Random springs in a harmonic kagome lattice: the zero-point energy

Atoms of mass 1 on an infinite kagome lattice move in two dimensions. A spring along the unit vector d costs ½K(d·(x_i − x_j))², with K = 1 to first neighbours (2 springs per atom). Independently, with probability 1/2, each spring has its stiffness multiplied by 1/4.
Bound the quantum ground-state energy per atom, e, with ħ = 1.

Bounds and ranges, including those in percent, are rounded outwards (lower ends down, upper ends up). Gaps and other percentages come from the printed bounds.

Let ξ = 1 or 1/4 be the factor on a spring's stiffness, so that ξ_k = ⟨ξᵏ⟩ = 5/8, 17/32, 65/128, 257/512, 1025/2048. With D the force-constant matrix in mass-weighted coordinates, e = ½ tr √D per atom. This is 1.23469 to 1.23720 if every ξ = 1, and 0.61734 to 0.61860 if every ξ = 1/4. It is jointly concave in the ξ's and, as a trace norm, jointly convex in their square roots. By Jensen's inequality, the uniform crystal with ξ = 5/8 gives e ≤ 0.9781, and that with ξ = 9/16 = ⟨√ξ⟩² gives e ≥ 0.9260. The latter is also the energy of two pure domains, up to rounding.

At most μ₀ = 2 modes per atom can have ω > 0. The moments μ_k = tr Dᵏ per atom are sums over closed walks on the springs. Staying on one has the weight K(1/m_i + 1/m_j), and stepping to another at the same atom ±K/m times the cosine of their angle. Using one spring j times brings a factor ξ_j:
μ₁ = 4ξ₁ = 5/2
μ₂ = 8ξ₂ + 6ξ₁² = 211/32
μ₃ = 16ξ₃ + 36ξ₁ξ₂ + (13/2)ξ₁³ = 22185/1024
μ₄ = 32ξ₄ + 96ξ₁ξ₃ + (105/2)ξ₂² + 79ξ₁²ξ₂ + (17/2)ξ₁⁴ = 647489/8192
μ₅ = 64ξ₅ + 240ξ₁ξ₄ + 285ξ₂ξ₃ + 265ξ₁²ξ₃ + (2245/8)ξ₁ξ₂² + (605/4)ξ₁³ξ₂ + (105/8)ξ₁⁵ ≈ 307.1454

Now 2e sums ω over the modes, and μ_k sums ω²ᵏ. By Hölder's inequality, e ≤ ½√(μ₀μ₁) ≤ 1.1181 and e ≥ ½√(μ₁³/μ₂) ≥ 0.7696. Polynomials that are nonnegative for ω ≥ 0 and have no odd power beyond ω, summed over the modes, do better:
(ω − 0.5)²(ω − 2)²(ω² + 5ω + 7.25) = ω⁶ − 9.5ω⁴ + 35.8125ω² − 31.25ω + 7.25 ≥ 0, so 62.5e ≤ 7.25μ₀ + 35.8125μ₁ − 9.5μ₂ + μ₃, or e ≤ 1.0089.
ω(ω − 1)²(ω − 2)²(11ω³ + 66ω² + 139ω + 108) = 11ω⁸ − 114ω⁶ + 411ω⁴ − 740ω² + 432ω ≥ 0, so 864e ≥ 740μ₁ − 411μ₂ + 114μ₃ − 11μ₄, or e ≥ 0.8568.

Such polynomials with n double roots need the moments up to μ_2n, and the best roots are Gauss nodes. The moments are exact, from an expansion in the fluctuations of ξ with the listed number of terms.
n | μ_2n/μ_(2n−1) | terms | e ≥ | e ≤ | gap/upper bound | seconds from n − 1 to n
2 | 3.65 | 908 | 0.862 | 0.989 | 13% | 0.005
3 | 4.06 | 6280 | 0.895 | 0.962 | 7.0% | 0.02
4 | 4.29 | 41472 | 0.910 | 0.952 | 4.4% | 0.1
5 | 4.44 | 263480 | 0.9182 | 0.9464 | 3.0% | 0.8
6 | 4.54 | 1638434 | 0.9230 | 0.9435 | 2.2% | 6
The moments haven't caught up with the lower bound from uniform crystals, and 0.9260 ≤ e ≤ 0.9435.

The random mixture lies at most 1.9% above two pure domains. At other probabilities, with n = 5 or the domains for the lower bound:
probability | μ₁ | μ₂ | e ≥ | e ≤ | excess over domains
0.1 | 3.7 | 12.38375 | 1.1729 (domains) | 1.1870 | at most 1.2%
0.25 | 3.25 | 10.086 | 1.0803 (domains) | 1.0984 | at most 1.7%
0.75 | 1.75 | 3.5234375 | 0.7716 (domains) | 0.7893 | at most 2.3%
0.9 | 1.3 | 1.88375 | 0.6790 (domains) | 0.6923 | at most 2.0%